# Decoupling the two spins with squares of Cholesky vectors: one C–C π bond and one Li–C σ bond of lithium acetylide with its Li–C2–C3 angle at 145°

Lithium acetylide (C₂HLi, SMILES [Li]C#C, with its heavy atoms numbered from the left), with its Li–C2–C3 angle set to 145°. Bond lengths in Å: Li–C2 1.84; C2–C3 1.21. We keep 4 electrons in 4 localized RHF/6-31G orbitals, and freeze the other 12. Filled in the mean field: 1 = σ(Li–C2), 2 = π(C2–C3). Empty: 3 = σ*(Li–C2), 4 = π*(C2–C3). The exchange integrals (pq|pq) listed below are rounded up, to keep the repulsion positive.

H = Σ h_pq E_pq + ½ Σ (pq|rs) (E_pq E_rs − δ_qr E_ps), where E_pq = a†_p↑ a_q↑ + a†_p↓ a_q↓. It is defined by these rounded integrals, in units of 5 millihartree, with h_pq = h_qp and (pq|rs) = (qp|rs) = (rs|pq). Any others are zero.
h11 = −351, h22 = −301, h33 = −167, h44 = −247, h13 = 48, h24 = −41
(11|11) = 118, (11|22) = 75, (11|33) = 67, (11|44) = 87, (22|22) = 91, (22|33) = 50, (22|44) = 94, (33|33) = 49, (33|44) = 55, (44|44) = 104
(12|12) = 6, (13|13) = 13, (14|14) = 10, (23|23) = 2, (24|24) = 27, (34|34) = 2
(11|13) = −24, (11|24) = 24, (22|13) = −12, (22|24) = −1, (33|13) = −8, (33|24) = 10, (44|13) = −17, (44|24) = 3
(12|14) = 7, (12|23) = −1, (12|34) = −2, (13|24) = −8, (14|23) = −1, (14|34) = −3, (23|34) = 1

Proved bounds are rounded outwards, and the gaps between them come from the printed numbers. Means, estimates and other approximate numbers below are rounded one at a time, so a list of them can miss its exact total in the last digit, and one that shows as zero may just be small. The bounds and gains that are used to compare choices come from unrounded coefficients, so a proof with rounded ones can differ from them. Choices that are combined are tuned again together, so their gains do not simply add.

The aim is to bound the lowest energy E of 4 electrons from below. Every level has a state with two electrons of each spin. One spin then has 6 states, against 36 for both together. So the plan is to pay for the repulsion between opposite spins with squares, and to solve what is left for each spin exactly.

## A trial state

H is small enough to diagonalize numerically, so we use the ground state and its energy to choose a short trial state, allowing up to seven configurations and 26 determinants in all. For an upper bound, mix these configurations, where |2200⟩ means a†_1↑ a†_1↓ a†_2↑ a†_2↓ acting on the vacuum, and so on:
φ1 = |2200⟩
φ2 = |2002⟩
φ3 = |↑↑↓↓⟩ + |↑↓↑↓⟩ − 2|↑↓↓↑⟩ − 2|↓↑↑↓⟩ + |↓↑↓↑⟩ + |↓↓↑↑⟩
φ4 = |0220⟩
φ5 = |0202⟩
φ6 = |0022⟩
The determinant |2200⟩ has the energy −2·351 − 2·301 + 118 + 91 + 4·75 − 2·6 = −807. By the Slater–Condon rules, the lower triangle of ⟨φi|H + 807|φj⟩ is
φ1: 0
φ2: 27, 161
φ3: 48, 36, 2172
φ4: 13, 0, 36, 207
φ5: 10, 6, −12, 2, 228
φ6: 0, 13, 48, 27, 2, 348
Take ψ = 50 φ1 − 8 φ2 − φ3 − 3 φ4 − 2 φ5 + φ6. Then ⟨ψ|H + 807|ψ⟩ = −16215 and ⟨ψ|ψ⟩ = 2590, so E ≤ −807 − 16215/2590 ≤ −813.26.

## The repulsion between the spins

For one spin, let δn1 be the occupation of orbital 1 less its value in φ1, let T12 = a†_1 a_2 + a†_2 a_1, and so on, and let X_pq be δn_p for p = q and T_pq for p < q. Then
H = −359 + H↑ + H↓ + C, with C = Σ (pq|rs) X_pq↑ X_rs↓.
Here H↑ has all the terms that act only on up electrons, along with the mean field of the down electrons in φ1, and likewise H↓. Eliminate δn4, since the δn add up to zero, and factorize C by Cholesky's method, each time taking the largest remaining diagonal element among the T that excite φ1. With the vectors rounded, and their weights lowered to keep the rest positive,
C = 26.8 L1↑ L1↓ + 10.5 L2↑ L2↓ + 9.9 L3↑ L3↓ + 1.8 L4↑ L4↓ + C′
L1 = T24 + 0.78 δn1 − 0.15 δn2 + 0.26 δn3 − 0.3 T13
L2 = T13 − 0.07 δn1 + 0.36 δn2 + 1.05 δn3
L3 = T14 + 0.7 T12 − 0.1 T23 − 0.3 T34
L4 = T23 − 0.16 T12 − 0.01 T14 + 0.37 T34
Exact elimination shows that the matrix of C′ is positive too, so C′ is a sum of more such terms.

## The plain squares

The square (L↑ + L↓)² shows that L↑ L↓ ≥ −½ L↑² − ½ L↓². Using this for every term cancels the repulsion within each spin too, and leaves each spin the one-electron operator
F = −250 − 38.5 δn1 − 32 δn2 + 34 δn3 + 43.5 δn4 − 6 T13
Its lowest eigenvalue, rounded down and checked in exact arithmetic, gives Onsager's bound, E ≥ −359 − 2·250.5 = −860, which is about 46.74 below the upper bound. In φ1, each T_ia from a filled to an empty orbital has ⟨T_ia²⟩ = 1, so these squares have the mean Σ (ia|ia) = 13 + 10 + 2 + 27 = 52.

## Squares that nearly vanish

Let A be the anti-Hermitian partner of L, with a†_i a_a − a†_a a_i in place of each such T_ia, and no other terms. Then L + A annihilates φ1. For any w > 0 and any y,
w |L↑ + y A↑ + L↓/4w|² = ½ L↑ L↓ + w |L↑ + y A↑|² + L↓²/16w,
where |B|² = B†B, and the same square with the spins exchanged pays for the other half. The plain square has w = ¼ and y = 0. With y near 1, a larger w lowers φ1 less, but lowers the state that L excites more. Suppose that L has the weight K, and that the state excited by its first T lies Δ above φ1 in F. If nothing else mattered, the best values would be w = √(Δ² + K²)/4K and y = Δ/√(Δ² + K²), and would raise the bound by K + Δ − √(Δ² + K²).

That estimate takes each vector alone, and ignores all other states and terms. The last column is what each really adds to those above it, with every w and y tuned (computed, not proved).

| vector | K | Δ | estimated w | estimated gain | computed gain |
| --- | --- | --- | --- | --- | --- |
| L1 | 26.8 | 75.5 | 0.7 | 22.18 | 22.48 |
| L2 | 10.5 | 72.5 | 1.7 | 9.74 | 9.46 |
| L3 | 9.9 | 82 | 2.1 | 9.30 | 7.90 |
| L4 | 1.8 | 66 | 9.2 | 1.78 | 1.39 |

Treat L1, L2, L3 and L4, and keep the plain squares for the rest. Each spin is then left with the matrix F − Σ K (w |L + y A|² + L²/16w − ½ L²). Rounding can spoil the best w and y, so for a proof we tune them three times, with different safety margins, and keep the best rounded set.
Tuning gives (w, y) = (0.68, 0.81) for L1, (w, y) = (0.85, 0.94) for L2, (w, y) = (0.75, 0.94) for L3 and (w, y) = (0.86, 1) for L4. With one spin's occupations written in a row, the diagonal elements of its matrix are then about
1100: −229.4, 1010: −190.9, 0110: −210.3, 1001: −220.7, 0101: −197.5, 0011: −217.3
Its lowest eigenvector has a weight of about 0.96 on the mean field, and its lowest eigenvalue is at least −229.89. So E ≥ −359 − 2·229.89 = −818.78.

The lower bound is at most 5.52 below the upper bound. Evaluating each nonnegative part in ψ shows where that slack lies.

| part | slack |
| --- | --- |
| the squares for L1 | 0.81 |
| the squares for L2 | 1.01 |
| the squares for L3 | 1.22 |
| the squares for L4 | 0.27 |
| the plain squares for the rest of C | 0.99 |
| each spin's matrix, above its lowest eigenvalue | 1.21 |
| rounding of the total and of the rows above | 0.01 |

We also tried measuring each X in the squares from a new centre, found by a numerical search. A proof with the new centres raises the bound by only about 0.36, so keep the simpler one.

## Result

So −818.78 ≤ E ≤ −813.26 is proved for this Hamiltonian. The window is 5.52 wide (about 28 millihartree), against the 6.26 by which the upper bound lies below the mean-field determinant. Diagonalizing in floating point gives E ≈ −813.41, which isn't part of the proof.

# The same method for two C–N π bonds and one lone pair of malononitrile with its C4–N5 bond stretched to 1.35 Å

Malononitrile (C₃H₂N₂, SMILES N#CCC#N, with its heavy atoms numbered from the left), with its C4–N5 bond stretched from 1.14 to 1.35 Å. Its heavy atoms lie in the xy plane. We keep 6 electrons in 5 localized RHF/6-31G orbitals, and freeze the other 28. Filled in the mean field: 1 = sp(N5), 2 = π(C4–N5), 3 = πz(C4–N5). Empty: 4 = π*(C4–N5), 5 = πz*(C4–N5). The exchange integrals (pq|pq) listed below are rounded up, to keep the repulsion positive.

H = Σ h_pq E_pq + ½ Σ (pq|rs) (E_pq E_rs − δ_qr E_ps), where E_pq = a†_p↑ a_q↑ + a†_p↓ a_q↓. It is defined by these rounded integrals, in millihartree, with h_pq = h_qp and (pq|rs) = (qp|rs) = (rs|pq). Any others are zero.
h11 = −3285, h22 = −2706, h33 = −2721, h44 = −2464, h55 = −2433, h24 = 420, h35 = 417
(11|11) = 759, (11|22) = 471, (11|33) = 478, (11|44) = 483, (11|55) = 474, (22|22) = 484, (22|33) = 448, (22|44) = 497, (22|55) = 458, (33|33) = 487, (33|44) = 461, (33|55) = 494, (44|44) = 534, (44|55) = 490, (55|55) = 530
(12|12) = 53, (13|13) = 56, (14|14) = 63, (15|15) = 60, (23|23) = 19, (24|24) = 164, (25|25) = 16, (34|34) = 16, (35|35) = 162, (45|45) = 21
(11|24) = −184, (11|35) = −184, (22|24) = −36, (22|35) = −32, (33|24) = −37, (33|35) = −43, (44|24) = −15, (44|35) = −15, (55|24) = −9, (55|35) = −9
(12|14) = −56, (13|15) = −56, (23|25) = −2, (23|34) = −3, (23|45) = 18, (24|35) = 132, (25|34) = 15, (25|45) = 1

The aim is to bound the lowest energy E of 6 electrons from below. Every level has a state with three electrons of each spin. One spin then has 10 states, against 100 for both together.

## A trial state

H is small enough to diagonalize numerically, so we use the ground state and its energy to choose a short trial state, allowing up to seven configurations and 26 determinants in all. For an upper bound, mix these configurations, where |2↑↓↑↓⟩ means a†_1↑ a†_1↓ a†_2↑ a†_3↓ a†_4↑ a†_5↓ acting on the vacuum, and so on:
φ1 = |22200⟩
φ2 = |2↑↑↓↓⟩ + |2↑↓↑↓⟩ − 2|2↑↓↓↑⟩ − 2|2↓↑↑↓⟩ + |2↓↑↓↑⟩ + |2↓↓↑↑⟩
φ3 = |20220⟩
φ4 = |22002⟩
φ5 = |20022⟩
φ6 = |02220⟩
φ7 = |02202⟩
The determinant |22200⟩ has the energy −2·3285 − 2·2706 − 2·2721 + 759 + 484 + 487 + 4·471 + 4·478 + 4·448 − 2·53 − 2·56 − 2·19 = −10362. By the Slater–Condon rules, the lower triangle of ⟨φi|H + 10362|φj⟩ is
φ1: 0
φ2: −792, 9672
φ3: 164, −684, 620
φ4: 162, −684, 0, 641
φ5: 0, −792, 162, 164, 1321
φ6: 63, 0, 53, 0, 0, 1311
φ7: 60, 0, 0, 56, 0, 21, 1349
Take ψ = 200 φ1 + 11 φ2 − 38 φ3 − 36 φ4 + 14 φ5 − 7 φ6 − 7 φ7. Then ⟨ψ|H + 10362|ψ⟩ = −4778802 and ⟨ψ|ψ⟩ = 44486, so E ≤ −10362 − 4778802/44486 ≤ −10469.4.

## The repulsion between the spins

For one spin, let δn1 be the occupation of orbital 1 less its value in φ1, let T12 = a†_1 a_2 + a†_2 a_1, and so on, and let X_pq be δn_p for p = q and T_pq for p < q. Then
H = −4524 + H↑ + H↓ + C, with C = Σ (pq|rs) X_pq↑ X_rs↓.
Eliminate δn5, since the δn add up to zero, and factorize C by Cholesky's method, each time taking the largest remaining diagonal element among the T that excite φ1. With the vectors rounded, and their weights lowered to keep the rest positive,
C = 162 L1↑ L1↓ + 62 L2↑ L2↓ + 59 L3↑ L3↓ + 58 L4↑ L4↓ + 15 L5↑ L5↓ + 2 L6↑ L6↓ + C′
L1 = T24 − 1.07 δn1 − 0.16 δn2 − 0.17 δn3 − 0.04 δn4 + 0.8 T35
L2 = T14 − 0.89 T12
L3 = T15 − 0.93 T13
L4 = T35 − 0.62 δn1 − 0.04 δn2 − 0.21 δn3 − 0.01 δn4 + 0.04 T24
L5 = T25 − 0.13 T23 + 0.94 T34 + 0.06 T45
L6 = T34 − 0.42 T23 + 0.33 T25 − 0.31 T45
Exact elimination shows that the matrix of C′ is positive too, so C′ is a sum of more such terms.

## The plain squares

The square (L↑ + L↓)² shows that L↑ L↓ ≥ −½ L↑² − ½ L↓². Using this for every term cancels the repulsion within each spin too, and leaves each spin the one-electron operator
F = −3159.5 − 364.5 δn1 − 268 δn2 − 265 δn3 + 19 δn4 + 24.5 δn5 − 39.5 T24 − 46 T35
Its lowest eigenvalue, rounded down and checked in exact arithmetic, gives Onsager's bound, E ≥ −4524 − 2·3172 = −10868, which is about 398.6 below the upper bound. In φ1, each T_ia from a filled to an empty orbital has ⟨T_ia²⟩ = 1, so these squares have the mean Σ (ia|ia) = 63 + 60 + 164 + 16 + 16 + 162 = 481.

## Squares that nearly vanish

The last column is what each really adds to those above it, with every w and y tuned (computed, not proved).

| vector | K | Δ | estimated w | estimated gain | computed gain |
| --- | --- | --- | --- | --- | --- |
| L1 | 162 | 287 | 0.5 | 119.4 | 132.5 |
| L2 | 62 | 383.5 | 1.6 | 57.0 | 74.2 |
| L3 | 59 | 389 | 1.7 | 54.6 | 62.7 |
| L4 | 58 | 289.5 | 1.3 | 52.2 | 28.6 |
| L5 | 15 | 292.5 | 4.9 | 14.6 | 24.9 |
| L6 | 2 | 284 | 35.5 | 2.0 | 1.3 |

Treat L1, L2, L3, L4 and L5, and keep the plain squares for the rest.
Tuning gives (w, y) = (0.37, 0.66) for L1, (w, y) = (0.65, 1.12) for L2, (w, y) = (0.68, 1.16) for L3, (w, y) = (0.39, 0.79) for L4 and (w, y) = (0.93, 1.22) for L5. With one spin's occupations written in a row, the lowest diagonal elements of its matrix are then about
11100: −3006, 11010: −2916, 10110: −2925, 11001: −2937, 01101: −2916, 10011: −2963, 01011: −3008, 00111: −3001
Its lowest eigenvector has a weight of about 0.86 on the mean field, and its lowest eigenvalue is at least −3010.6. So E ≥ −4524 − 2·3010.6 = −10545.2.

The lower bound is at most 75.8 below the upper bound.

| part | slack |
| --- | --- |
| the squares for L1 | 10.1 |
| the squares for L2 | 13.5 |
| the squares for L3 | 13.6 |
| the squares for L4 | 8.1 |
| the squares for L5 | 2.8 |
| the plain squares for the rest of C | 12.8 |
| each spin's matrix, above its lowest eigenvalue | 14.9 |

## Recentring

Each spin can now move away from the mean field without paying for the repulsion between the two spins' displacements. To make it pay, measure each X from a new centre x. Then
C = Σ (pq|rs) [(X↑ − x)_pq (X↓ − x)_rs + x_pq (X↑ + X↓ − x)_rs].
Treat the first term as before, with the same A, and give each spin its own linear term and half of the constant. The best centres are the means of the X in the lowest state, or mixture of states, that results.

In the present eigenvector, the largest means are about −0.08 for δn3, 0.41 for T24 and 0.47 for T35. With every vector treated, and the centres tuned to suit, going back to the plain square would lose about 1.5 for L6 (computed, not proved). So treat the same vectors as before. For that choice, a numerical search leads to the centres −0.01 for δn1, −0.06 for δn2, −0.09 for δn3, 0.08 for δn4, 0.08 for δn5, −0.01 for T24 and 0.01 for T35.
Tuning gives (w, y) = (0.4, 0.65) for L1, (w, y) = (0.72, 1.01) for L2, (w, y) = (0.71, 1.02) for L3, (w, y) = (0.43, 0.81) for L4 and (w, y) = (1.01, 1.26) for L5. With one spin's occupations written in a row, the lowest diagonal elements of its matrix are then about
11100: −3002, 11010: −2915, 10110: −2928, 11001: −2943, 10101: −2918, 10011: −2992, 01011: −2996, 00111: −2985
Its lowest eigenvector has a weight of about 0.99 on the mean field, and its lowest eigenvalue is at least −3002. So E ≥ −4524 − 2·3002 = −10528.

The lower bound is at most 58.6 below the upper bound.

| part | slack |
| --- | --- |
| the squares for L1 | 8.7 |
| the squares for L2 | 11.7 |
| the squares for L3 | 11.4 |
| the squares for L4 | 7.2 |
| the squares for L5 | 3.2 |
| the plain squares for the rest of C | 12.5 |
| each spin's matrix, above its lowest eigenvalue | 3.9 |

## Result

So −10528.0 ≤ E ≤ −10469.4 is proved for this Hamiltonian. The window is 58.6 millihartree wide, against the 107.4 by which the upper bound lies below the mean-field determinant. Diagonalizing in floating point gives E ≈ −10471.4, which isn't part of the proof.

# The same method for 6 electrons in 5 orbitals of malononitrile with its C4–N5 bond stretched to 2.25 Å

Malononitrile (C₃H₂N₂, SMILES N#CCC#N, with its heavy atoms numbered from the left), with its C4–N5 bond stretched from 1.14 to 2.25 Å. Its heavy atoms lie in the xy plane. We keep 6 electrons in 5 localized RHF/6-31G orbitals, and freeze the other 28. Filled in the mean field: 1 = s(N5), 2 = π(C4–N5), 3 = pz(N5). Empty: 4 = π*(C4–N5), 5 = pz(C4). The exchange integrals (pq|pq) listed below are rounded up, to keep the repulsion positive.

H = Σ h_pq E_pq + ½ Σ (pq|rs) (E_pq E_rs − δ_qr E_ps), where E_pq = a†_p↑ a_q↑ + a†_p↓ a_q↓. It is defined by these rounded integrals, in millihartree, with h_pq = h_qp and (pq|rs) = (qp|rs) = (rs|pq). Any others are zero.
h11 = −3577, h22 = −2244, h33 = −3058, h44 = −2339, h55 = −1542, h24 = 728, h35 = 150
(11|11) = 692, (11|22) = 415, (11|33) = 658, (11|44) = 460, (11|55) = 228, (22|22) = 394, (22|33) = 394, (22|44) = 420, (22|55) = 368, (33|33) = 675, (33|44) = 433, (33|55) = 231, (44|44) = 457, (44|55) = 387, (55|55) = 600
(12|12) = 61, (13|13) = 135, (14|14) = 73, (15|15) = 3, (23|23) = 16, (24|24) = 193, (25|25) = 15, (34|34) = 19, (35|35) = 10, (45|45) = 16
(11|24) = −211, (11|35) = −50, (22|24) = −15, (22|35) = −7, (33|24) = −187, (33|35) = −52, (44|24) = −28, (44|35) = −11, (55|24) = 149, (55|35) = 31
(12|14) = −66, (13|15) = −16, (23|34) = −16, (23|45) = 4, (24|35) = 34, (25|34) = 3, (25|45) = 14, (34|45) = −1

The aim is to bound the lowest energy E of 6 electrons from below. Every level has a state with three electrons of each spin. One spin then has 10 states, against 100 for both together.

## A trial state

H is small enough to diagonalize numerically, so we use the ground state and its energy to choose a short trial state, allowing up to seven configurations and 26 determinants in all. For an upper bound, mix these configurations, where |22↑0↓⟩ means a†_1↑ a†_1↓ a†_2↑ a†_2↓ a†_3↑ a†_5↓ acting on the vacuum, and so on:
φ1 = |22200⟩
φ2 = |20220⟩
φ3 = |2↑↑↓↓⟩ − |2↑↓↓↑⟩ − |2↓↑↑↓⟩ + |2↓↓↑↑⟩
φ4 = |22↑0↓⟩ − |22↓0↑⟩
φ5 = |20↑2↓⟩ − |20↓2↑⟩
φ6 = |2↑2↓0⟩ − |2↓2↑0⟩
φ7 = |02220⟩
The determinant |22200⟩ has the energy −2·3577 − 2·2244 − 2·3058 + 692 + 394 + 675 + 4·415 + 4·658 + 4·394 − 2·61 − 2·135 − 2·16 = −10553. By the Slater–Condon rules, the lower triangle of ⟨φi|H + 10553|φj⟩ is
φ1: 0
φ2: 193, 179
φ3: −130, −128, 2244
φ4: 0, 0, −1280, 606
φ5: 0, −14, −1228, 386, 888
φ6: −2, −28, 14, 128, 130, 554
φ7: 73, 61, 0, 0, 0, 132, 1329
Take ψ = 50 φ1 − 28 φ2 + 8 φ3 + 10 φ4 + 5 φ5 − 3 φ6 − φ7. Then ⟨ψ|H + 10553|ψ⟩ = −493957 and ⟨ψ|ψ⟩ = 3809, so E ≤ −10553 − 493957/3809 ≤ −10682.6.

## The repulsion between the spins

For one spin, let δn1 be the occupation of orbital 1 less its value in φ1, let T12 = a†_1 a_2 + a†_2 a_1, and so on, and let X_pq be δn_p for p = q and T_pq for p < q. Then
H = −4695 + H↑ + H↓ + C, with C = Σ (pq|rs) X_pq↑ X_rs↓.
Eliminate δn5, since the δn add up to zero, and factorize C by Cholesky's method, each time taking the largest remaining diagonal element among the T that excite φ1. With the vectors rounded, and their weights lowered to keep the rest positive,
C = 191 L1↑ L1↓ + 72 L2↑ L2↓ + 18 L3↑ L3↓ + 14 L4↑ L4↓ + 3 L5↑ L5↓ + 2 L6↑ L6↓ + C′
L1 = T24 − 1.87 δn1 − 0.85 δn2 − 1.74 δn3 − 0.92 δn4 + 0.18 T35
L2 = T14 − 0.9 T12
L3 = T34 − 0.84 T23 + 0.16 T25 − 0.05 T45
L4 = T25 + 0.17 T23 + 0.01 T34 + 0.97 T45
L5 = T35 − 4.38 δn1 − 2.3 δn2 − 6.08 δn3 − 2.72 δn4 − 0.1 T24
L6 = T15 − 5.33 T13
Exact elimination shows that the matrix of C′ is positive too, so C′ is a sum of more such terms.

## The plain squares

The square (L↑ + L↓)² shows that L↑ L↓ ≥ −½ L↑² − ½ L↓². Using this for every term cancels the repulsion within each spin too, and leaves each spin the one-electron operator
F = −3085.5 − 529 δn1 − 177.5 δn2 − 31.5 δn3 − 92 δn4 − 210 δn5 − 42.5 T24 − 49 T35
Its lowest eigenvalue, rounded down and checked in exact arithmetic, gives Onsager's bound, E ≥ −4695 − 2·3294.1 = −11283.2, which is about 600.6 below the upper bound. In φ1, each T_ia from a filled to an empty orbital has ⟨T_ia²⟩ = 1, so these squares have the mean Σ (ia|ia) = 73 + 3 + 193 + 15 + 19 + 10 = 313.

## Squares that nearly vanish

The last column is what each really adds to those above it, with every w and y tuned (computed, not proved).

| vector | K | Δ | estimated w | estimated gain | computed gain |
| --- | --- | --- | --- | --- | --- |
| L1 | 191 | 85.5 | 0.3 | 67.2 | 22.7 |
| L2 | 72 | 437 | 1.5 | 66.1 | 100.2 |
| L3 | 18 | −60.5 | no room | no room | 0.1 |
| L4 | 14 | −32.5 | no room | no room | 0.1 |
| L5 | 3 | −178.5 | no room | no room | 0.3 |
| L6 | 2 | 319 | 39.9 | 2.0 | 20.3 |

Treat L1, L2 and L6, and keep the plain squares for the rest.
Tuning gives (w, y) = (0.25, 0.25) for L1, (w, y) = (0.68, 1.38) for L2 and (w, y) = (0.27, 12.84) for L6. With one spin's occupations written in a row, the lowest diagonal elements of its matrix are then about
11100: −3117, 11010: −3221, 10110: −3117, 11001: −3222, 10101: −3112, 10011: −3222, 01011: −3195, 00111: −3059
Its lowest eigenvector has a weight of about 0.00 on the mean field, and its lowest eigenvalue is at least −3222.9. So E ≥ −4695 − 2·3222.9 = −11140.8.

The lower bound is at most 458.2 below the upper bound.

| part | slack |
| --- | --- |
| the squares for L1 | 14.1 |
| the squares for L2 | 46.2 |
| the squares for L6 | 132.4 |
| the plain squares for the rest of C | 71.5 |
| each spin's matrix, above its lowest eigenvalue | 194.0 |

## Recentring

Each spin can now move away from the mean field without paying for the repulsion between the two spins' displacements. To make it pay, measure each X from a new centre x.

In the present eigenvector, the largest means are about −0.91 for δn2, −0.99 for δn3 and 0.99 for δn5. With every vector treated, and the centres tuned to suit, going back to the plain square would lose about 1.2 for L3, 0.4 for L4 and 12.3 for L5 (computed, not proved). So treat L5 too. For that choice, a numerical search leads to the centres −0.33 for δn2, −0.28 for δn3, 0.38 for δn4, 0.23 for δn5, −0.42 for T24 and 0.46 for T35.
Tuning gives (w, y) = (0.26, 0.33) for L1, (w, y) = (0.39, 0.63) for L2, (w, y) = (0.36, 2.14) for L5 and (w, y) = (0.37, 2.34) for L6. With one spin's occupations written in a row, the lowest diagonal elements of its matrix are then about
11100: −3062, 11010: −3061, 10110: −3061, 01110: −2652, 11001: −3061, 10101: −3037, 10011: −3059, 01011: −2656
Its lowest eigenvector has a weight of about 0.81 on the mean field, and its lowest eigenvalue is at least −3063. So E ≥ −4695 − 2·3063 = −10821.

The lower bound is at most 138.4 below the upper bound.

| part | slack |
| --- | --- |
| the squares for L1 | 13.9 |
| the squares for L2 | 32.2 |
| the squares for L5 | 21.9 |
| the squares for L6 | 5.7 |
| the plain squares for the rest of C | 63.4 |
| each spin's matrix, above its lowest eigenvalue | 1.3 |

## Result

So −10821.0 ≤ E ≤ −10682.6 is proved for this Hamiltonian. The window is 138.4 millihartree wide, against the 129.6 by which the upper bound lies below the mean-field determinant. Diagonalizing in floating point gives E ≈ −10683.8, which isn't part of the proof.

# The same method for 6 electrons in 5 orbitals of malononitrile with its C4–N5 bond stretched to 2.75 Å

Malononitrile (C₃H₂N₂, SMILES N#CCC#N, with its heavy atoms numbered from the left), with its C4–N5 bond stretched from 1.14 to 2.75 Å. Its heavy atoms lie in the xy plane. We keep 6 electrons in 5 localized RHF/6-31G orbitals, and freeze the other 28. Filled in the mean field: 1 = s(N5), 2 = π(C4–N5), 3 = pz(N5). Empty: 4 = π*(C4–N5), 5 = pz(C4). The exchange integrals (pq|pq) listed below are rounded up, to keep the repulsion positive.

H = Σ h_pq E_pq + ½ Σ (pq|rs) (E_pq E_rs − δ_qr E_ps), where E_pq = a†_p↑ a_q↑ + a†_p↓ a_q↓. It is defined by these rounded integrals, in millihartree, with h_pq = h_qp and (pq|rs) = (qp|rs) = (rs|pq). Any others are zero.
h11 = −3578, h22 = −2271, h33 = −3063, h44 = −2046, h55 = −1300, h14 = 1, h24 = 827, h35 = 79
(11|11) = 684, (11|22) = 440, (11|33) = 656, (11|44) = 390, (11|55) = 188, (22|22) = 388, (22|33) = 414, (22|44) = 393, (22|55) = 317, (33|33) = 677, (33|44) = 368, (33|55) = 186, (44|44) = 429, (44|55) = 401, (55|55) = 603
(12|12) = 74, (13|13) = 135, (14|14) = 58, (15|15) = 1, (23|23) = 19, (24|24) = 203, (25|25) = 12, (34|34) = 15, (35|35) = 2, (45|45) = 19
(11|24) = −224, (11|35) = −24, (22|24) = −54, (22|35) = −7, (33|24) = −203, (33|35) = −25, (44|24) = 15, (44|35) = −2, (55|24) = 165, (55|35) = 14
(12|14) = −65, (13|15) = −7, (23|34) = −16, (23|45) = 2, (24|35) = 16, (25|34) = 1, (25|45) = 14

The aim is to bound the lowest energy E of 6 electrons from below. Every level has a state with three electrons of each spin. One spin then has 10 states, against 100 for both together.

## A trial state

H is small enough to diagonalize numerically, so we use the ground state and its energy to choose a short trial state, allowing up to seven configurations and 26 determinants in all. For an upper bound, mix these configurations, where |2↑2↓0⟩ means a†_1↑ a†_1↓ a†_2↑ a†_3↑ a†_3↓ a†_4↓ acting on the vacuum, and so on:
φ1 = |22200⟩
φ2 = |20220⟩
φ3 = |2↑2↓0⟩ − |2↓2↑0⟩
φ4 = |02220⟩
φ5 = |2↑↑↓↓⟩ − |2↑↓↓↑⟩ − |2↓↑↑↓⟩ + |2↓↓↑↑⟩
φ6 = |20↑2↓⟩ − |20↓2↑⟩
The determinant |22200⟩ has the energy −2·3578 − 2·2271 − 2·3063 + 684 + 388 + 677 + 4·440 + 4·656 + 4·414 − 2·74 − 2·135 − 2·19 = −10491. By the Slater–Condon rules, the lower triangle of ⟨φi|H + 10491|φj⟩ is
φ1: 0
φ2: 203, 147
φ3: 0, 138, 522
φ4: 58, 74, 130, 1451
φ5: −62, −60, −16, 0, 2682
φ6: 0, 18, 62, 0, −1688, 1362
Take ψ = 50 φ1 − 37 φ2 + 6 φ3 − φ4 + φ5 + φ6. Then ⟨ψ|H + 10491|ψ⟩ = −594642 and ⟨ψ|ψ⟩ = 3948, so E ≤ −10491 − 594642/3948 ≤ −10641.6.

## The repulsion between the spins

For one spin, let δn1 be the occupation of orbital 1 less its value in φ1, let T12 = a†_1 a_2 + a†_2 a_1, and so on, and let X_pq be δn_p for p = q and T_pq for p < q. Then
H = −4769 + H↑ + H↓ + C, with C = Σ (pq|rs) X_pq↑ X_rs↓.
Eliminate δn5, since the δn add up to zero, and factorize C by Cholesky's method, each time taking the largest remaining diagonal element among the T that excite φ1. Stop when that element is 2 millihartree or less. With the vectors rounded, and their weights lowered to keep the rest positive,
C = 201 L1↑ L1↓ + 57 L2↑ L2↓ + 14 L3↑ L3↓ + 11 L4↑ L4↓ + C′
L1 = T24 − 1.92 δn1 − 1.08 δn2 − 1.81 δn3 − 0.74 δn4 + 0.08 T35
L2 = T14 − 1.12 T12
L3 = T34 − 1.07 T23 + 0.07 T25
L4 = T25 + 0.09 T23 + 1.17 T45
Exact elimination shows that the matrix of C′ is positive too, so C′ is a sum of more such terms.

## The plain squares

The square (L↑ + L↓)² shows that L↑ L↓ ≥ −½ L↑² − ½ L↓². Using this for every term cancels the repulsion within each spin too, and leaves each spin the one-electron operator
F = −3006.5 − 494 δn1 − 135 δn2 + 7 δn3 − 106 δn4 − 236.5 δn5 + T14 − 82 T24 − 24 T35
Its lowest eigenvalue, rounded down and checked in exact arithmetic, gives Onsager's bound, E ≥ −4769 − 2·3321.2 = −11411.4, which is about 769.8 below the upper bound. In φ1, each T_ia from a filled to an empty orbital has ⟨T_ia²⟩ = 1, so these squares have the mean Σ (ia|ia) = 58 + 1 + 203 + 12 + 15 + 2 = 291.

## Squares that nearly vanish

The last column is what each really adds to those above it, with every w and y tuned (computed, not proved).

| vector | K | Δ | estimated w | estimated gain | computed gain |
| --- | --- | --- | --- | --- | --- |
| L1 | 201 | 29 | 0.3 | 26.9 | 5.6 |
| L2 | 57 | 388 | 1.7 | 52.8 | 106.2 |
| L3 | 14 | −113 | no room | no room | 0.0 |
| L4 | 11 | −101.5 | no room | no room | 0.0 |

Treat L2, and keep the plain squares for the rest.
Tuning gives (w, y) = (0.87, 1.8) for L2. With one spin's occupations written in a row, the lowest diagonal elements of its matrix are then about
11100: −3014, 11010: −3120, 01110: −3014, 11001: −3257, 10101: −3147, 10011: −3253, 01011: −3258, 00111: −3084
Its lowest eigenvector has a weight of about 0.01 on the mean field, and its lowest eigenvalue is at least −3267.9. So E ≥ −4769 − 2·3267.9 = −11304.8.

The lower bound is at most 663.2 below the upper bound.

| part | slack |
| --- | --- |
| the squares for L2 | 90.8 |
| the plain squares for the rest of C | 60.8 |
| each spin's matrix, above its lowest eigenvalue | 511.6 |

## Recentring

Each spin can now move away from the mean field without paying for the repulsion between the two spins' displacements. To make it pay, measure each X from a new centre x.

In the present eigenvector, the largest means are about −0.99 for δn3, 0.99 for δn5 and 0.96 for T24. With every vector treated, and the centres tuned to suit, going back to the plain square would lose about 22.8 for L1, 0.2 for L3 and 0.0 for L4 (computed, not proved). So treat L1 too. For that choice, a numerical search leads to the centres −0.38 for δn2, −0.24 for δn3, 0.38 for δn4, 0.24 for δn5, −0.46 for T24 and 0.84 for T35.
Tuning gives (w, y) = (0.26, 0.23) for L1 and (w, y) = (0.31, 0.49) for L2. With one spin's occupations written in a row, the lowest diagonal elements of its matrix are then about
11100: −2999, 11010: −2994, 10110: −3000, 01110: −2545, 11001: −2981, 10101: −2982, 10011: −2983, 00111: −2532
Its lowest eigenvector has a weight of about 0.01 on the mean field, and its lowest eigenvalue is at least −3005.7. So E ≥ −4769 − 2·3005.7 = −10780.4.

The lower bound is at most 138.8 below the upper bound.

| part | slack |
| --- | --- |
| the squares for L1 | 1.2 |
| the squares for L2 | 48.1 |
| the plain squares for the rest of C | 75.8 |
| each spin's matrix, above its lowest eigenvalue | 13.6 |
| rounding of the total and of the rows above | 0.1 |

## Result

So −10780.4 ≤ E ≤ −10641.6 is proved for this Hamiltonian. The window is 138.8 millihartree wide, against the 150.6 by which the upper bound lies below the mean-field determinant. Diagonalizing in floating point gives E ≈ −10642.3, which isn't part of the proof.